Building the Kantorovich potential of four atoms on 8 sites of a simple cubic lattice

A finite lattice model has four atoms, at most one per site. The sites are A (0,0,0), B (1,0,0), C (1,1,0), D (1,2,0), E (1,0,1), F (2,0,1), G (1,1,1), H (1,1,2). The soft-core pair energy 200/(1 + r⁶/8) is rounded to w = 178, 100, 46, 22, 12, 7 at squared distances r² = 1, 2, 3, 4, 5, 6. The mean occupations are ρ = A 0.5, B 0.8, C 0.3, D 0.2, E 0.5, F 0.3, G 0.5, H 0.9. A plan is a mixture of configurations (lists of occupied sites) with these means, and V is the least mean repulsion of any plan. No quantum state with these occupations has less.

The pair energies are
    B   C   D   E   F   G   H
A 178 100  12 100  12  46   7
B     178  22 178 100 100  12
C         178 100  46 178  22
D              12   7 100  12
E                 178 178 100
F                     100  46
G                         178

Given any potential u on the sites, call a configuration's repulsion minus its sum of u its net energy. If c is the lowest of the 70 net energies, averaging gives V ≥ c + Σ u_i ρ_i. Start from the Hartree potential Σ_{j≠i} w_ij ρ_j, rounded: u = A 258, B 327, C 401, D 146, E 457, F 282, G 456, H 175. The lowest is ACFG, with c = 482 − 258 − 401 − 282 − 456 = −915, so V ≥ −915 + 1238.7 = 323.7.

If every lowest configuration has at most k atoms in a set S, but ρ(S) > k, raising u on S by δ gains δ(ρ(S) − k), until a fuller configuration ties. Each step scans many sets for an S with a large gain. It lists the configurations that are lowest, then one that ties with them soonest and its present net energy.
1. S = B has ρ = 0.8 but gets none from ACFG. BDEG has 1 there, at 590 − 327 − 146 − 457 − 456 = −796, so δ = 119. Now u = (258, 446, 401, 146, 457, 282, 456, 175), c = −915, V ≥ 418.9.
2. S = GH has ρ = 1.4 but gets 1 from ACFG, BDEG. BFGH has 2 there, at 536 − 446 − 282 − 456 − 175 = −823, so δ = 92. Now u = (258, 446, 401, 146, 457, 282, 548, 267), c = −1007, V ≥ 455.7.
3. S = ADEFH has ρ = 2.4 but gets 2 from ACFG, BDEG, BFGH. BDEH has 3 there, at 336 − 446 − 146 − 457 − 267 = −980, so δ = 27. Now u = (285, 446, 401, 173, 484, 309, 548, 294), c = −1061, V ≥ 466.5.
4. S = CEGH has ρ = 2.2 but gets 2 from ACFG, BDEG, BDEH, BFGH. ACEH has 3 there, at 429 − 285 − 401 − 484 − 294 = −1035, so δ = 26. Now u = (285, 446, 427, 173, 510, 309, 574, 320), c = −1113, V ≥ 471.7.
5. S = ABEF has ρ = 2.1 but gets 2 from ACEH, ACFG, BCEH, BDEG, BDEH, BFGH. ABFG has 3 there, at 536 − 285 − 446 − 309 − 574 = −1078, so δ = 35. Now u = (320, 481, 427, 173, 545, 344, 574, 320), c = −1183, V ≥ 475.2.
6. S = ABH has ρ = 2.2 but gets at most 2 from ABFG, ACEH, ACFG, BCEH, BDEG, BDEH, BFGH. ABGH has 3 there, at 521 − 320 − 481 − 574 − 320 = −1174, so δ = 9. Now u = (329, 490, 427, 173, 545, 344, 574, 329), c = −1201, V ≥ 477.

The lowest configurations can now be mixed into ρ, and such a plan attains the bound:
probability | configuration | repulsion | sum of u
0.2 | ABGH | 178 + 46 + 7 + 100 + 12 + 178 = 521 | 1722
0.2 | ACEH | 100 + 100 + 7 + 100 + 22 + 100 = 429 | 1630
0.2 | BDEH | 22 + 178 + 12 + 12 + 12 + 100 = 336 | 1537
0.2 | BFGH | 100 + 100 + 12 + 100 + 46 + 178 = 536 | 1737
0.1 | ABFG | 178 + 12 + 46 + 100 + 100 + 100 = 536 | 1737
0.1 | BCEH | 178 + 178 + 12 + 100 + 22 + 100 = 590 | 1791
Hence V = 0.2·521 + 0.2·429 + 0.2·336 + 0.2·536 + 0.1·536 + 0.1·590 = 477, which is 141.89 below the mean field, Σ_{i<j} w_ij ρ_i ρ_j = 618.89. Relative to that 141.89, the gap was 108% initially, 41% after step 1, 7.4% after step 3 and 1.3% after step 5.

A state with this density exceeds V by its mean net energy above c. The next configurations are ACFH (5 above), ACFG (9 above), BDEG (9 above), BEGH (9 above), AFGH (14 above) and BCFH (15 above). So any state with this density, quantum or classical, whose repulsion is at most 477.5 has at least 90% of its probability on the six lowest ones.